A quantum dot of 13 unit cubes in three layers

Layer 1:
· · · ·
· A · ·
B C D E

Layer 2:
· F · ·
· G · ·
H I J ·

Layer 3:
· · · ·
· · K ·
· L M ·

Layers are stacked along z, with x to the right and y up the page. Bound the lowest eigenvalue λ of the continuum −∇² in the union of A to M, with ψ = 0 on its surface. How is the kinetic energy shared between the directions?

Bounds, including the ranges in percent, are rounded outwards (lower ones down, upper ones up). Gaps and those ranges come from the printed bounds.

Enlarging the dot lowers λ, so the enclosing 4×3×3 box gives λ ≥ π²(1/16 + 1/9 + 1/9) ≥ 2.810. The ball of the same volume 13, with a radius just under 1.4587, lies lower too (Faber–Krahn), so λ ≥ π²/1.4587² ≥ 4.638. Along a wall-to-wall chord of length ℓ, the kinetic energy is at least π²/ℓ² per unit probability. Summed over the axis-parallel chords through a point, 1/ℓ² is 1/9 + 1/9 + 1/9 = 1/3 in I; 1/16 + 1/9 + 1/4 = 61/144 in C; 1/9 + 1/4 + 1/4 = 11/18 in M; 1/16 + 1/9 + 1 = 169/144 in D; 1/9 + 1/9 + 1 = 11/9 in J; 1/16 + 1/4 + 1 = 21/16 in B; and no less in A, E, F, G, H, K and L. So λ ≥ π²/3 ≥ 3.289.

A plane section, which costs at least its own lowest level (certified separately), can replace two of the chords. Each cube then pays for its section and for the chord normal to it.

normal | sections and their lower bounds | a cheapest cube | λ ≥
x | ACFGIL 4.47; DJKM 9.35; BH 12.33; E 19.73 | C: 4.47 + π²/16 | 5.08
y | BCDEHIJLM 2.67; AG 12.33; F, K 19.73 | I: 2.67 + π²/9 | 3.76
z | FGHIJ 8.00; ABCDE 8.03; KLM 9.58 | I: 8.00 + π²/9 | 9.09

The inscribed 3×1×2 box BCDHIJ gives λ ≤ 49π²/36 ≤ 13.44. A better trial state mixes the normalized ground states of four boxes, each extended by zero: u₁ on BCDHIJ (3×1×2, level 13.44), u₂ on CDIJLM (2×1×3, level 13.44), u₃ on ACGI (1×2×2, level 14.81) and u₄ on FGI (1×3×1, level 20.84). Where they overlap, (∫uᵢuⱼ, ∫∇uᵢ·∇uⱼ) is (0.656, 7.92) for u₁u₂; (0.429, 2.60) for u₁u₃; (0.153, 0.718) for u₁u₄ and u₂u₄; (0.291, 1.77) for u₂u₃; (0.486, 6.54) for u₃u₄. These are rounded to the safe side, and ψ = 10u₁ + 6u₂ + 9u₃ + u₄ has ∫ψ² ≥ 419.012 and ∫|∇ψ|² ≤ 4798.546, so λ ≤ 11.46.

Hersch's method gives each shared face its own number p, and adds p∫ψ² over that face to the energy on one side and −p∫ψ² on the other, which changes nothing in total. Each cube then separates into intervals with these Robin coefficients at their ends (∞ at walls), and λ is at least the lowest cube's level. The table gives each interval's two coefficients and its ground state, with rounded constants and coordinates measured within the cube, and adds up the exact levels, each rounded down.

cube | x ends: ground state | y | z | level ≥
A | (∞, ∞): sin(πx) | (−1.6, ∞): sinh(1.43(1−y)) | (∞, −0.4): sin(1.26z) | 9.86 − 2.04 + 1.59 = 9.41
B | (∞, −1.7): sinh(1.55x) | (∞, ∞): sin(πy) | (∞, −0.3): sin(1.35z) | −2.42 + 9.86 + 1.82 = 9.26
C | (1.7, 1.6): cos(1.60x − 0.82) | (∞, 1.6): sin(2.20y) | (∞, −0.3): sin(1.35z) | 2.56 + 4.83 + 1.82 = 9.21
D | (−1.6, 3.2): sinh(1.55(1−x) + 0.53) | (∞, ∞): sin(πy) | (∞, −0.3): sin(1.35z) | −2.41 + 9.86 + 1.82 = 9.27
E | (−3.2, ∞): sinh(3.19(1−x)) | (∞, ∞): sin(πy) | (∞, ∞): sin(πz) | −10.18 + 9.86 + 9.86 = 9.54
F | (∞, ∞): sin(πx) | (−3.2, ∞): sinh(3.19(1−y)) | (∞, ∞): sin(πz) | 9.86 − 10.18 + 9.86 = 9.54
G | (∞, ∞): sin(πx) | (−1.9, 3.2): sinh(1.88(1−y) + 0.67) | (0.4, ∞): sin(1.79(1−z)) | 9.86 − 3.53 + 3.20 = 9.53
H | (∞, −2): sinh(1.92x) | (∞, ∞): sin(πy) | (0.3, ∞): sin(1.74(1−z)) | −3.67 + 9.86 + 3.03 = 9.22
I | (2, 1.4): cos(1.61x − 0.89) | (∞, 1.9): sin(2.27y) | (0.3, 2): sin(1.25(1−z) + 0.56) | 2.58 + 5.14 + 1.55 = 9.27
J | (−1.4, ∞): sinh(1.14(1−x)) | (∞, ∞): sin(πy) | (0.3, 0.5): cos(0.861z − 0.34) | −1.31 + 9.86 + 0.74 = 9.29
K | (∞, ∞): sin(πx) | (−3.2, ∞): sinh(3.19(1−y)) | (∞, ∞): sin(πz) | 9.86 − 10.18 + 9.86 = 9.54
L | (∞, 0.3): sin(1.74x) | (∞, ∞): sin(πy) | (−2, ∞): sinh(1.92(1−z)) | 3.03 + 9.86 − 3.67 = 9.22
M | (−0.3, ∞): sin(1.35(1−x)) | (∞, 3.2): sin(2.48y) | (−0.5, ∞): sin(1.17(1−z)) | 1.82 + 6.15 + 1.35 = 9.32

Hence λ ≥ 9.21, set by C, which beats the planes' 9.09. Subdividing tightens this. Each row below uses the optimal p on its grid for the lower bound, and Rayleigh–Ritz with piecewise triquadratic functions for the upper one. Graded parts grow as 1:3:5 from both ends.

parts per side | numbers p | functions | lower | upper | gap/upper | time
1 | 16 | 33 | 9.31 | 10.41 | 11% | 7 ms
2 equal | 220 | 507 | 9.49 | 10.24 | 7.3% | 30 ms
4 equal | 2128 | 5271 | 9.78 | 10.15 | 3.6% | 0.3 s
4 graded | 2128 | 5271 | 9.88 | 10.13 | 2.5% | 0.3 s
6 graded | 7596 | 19283 | 9.98 | 10.12 | 1.4% | 2.2 s

Let T be the ground state's kinetic energy along one axis. Multiplying that term by t is the same as dividing lengths along the axis by √t, and the new level is at most 10.12 + (t − 1)T.

axis | t | lower | upper | hence
x | 0.64 | 8.60 | 8.82 | T ≤ 4.23
x | 1.44 | 10.94 | 11.20 | T ≥ 1.86
y | 0.64 | 7.74 | 7.91 | T ≤ 6.62
y | 1.44 | 11.88 | 12.19 | T ≥ 4.00
z | 0.64 | 9.23 | 9.48 | T ≤ 2.48
z | 1.44 | 10.61 | 10.87 | T ≥ 1.11

With 9.98 ≤ λ ≤ 10.12, T is 18% to 43% of λ along x (the best trial state has 29.0%), 39% to 67% of λ along y (the best trial state has 53.7%) and 10% to 25% of λ along z (the best trial state has 17.3%).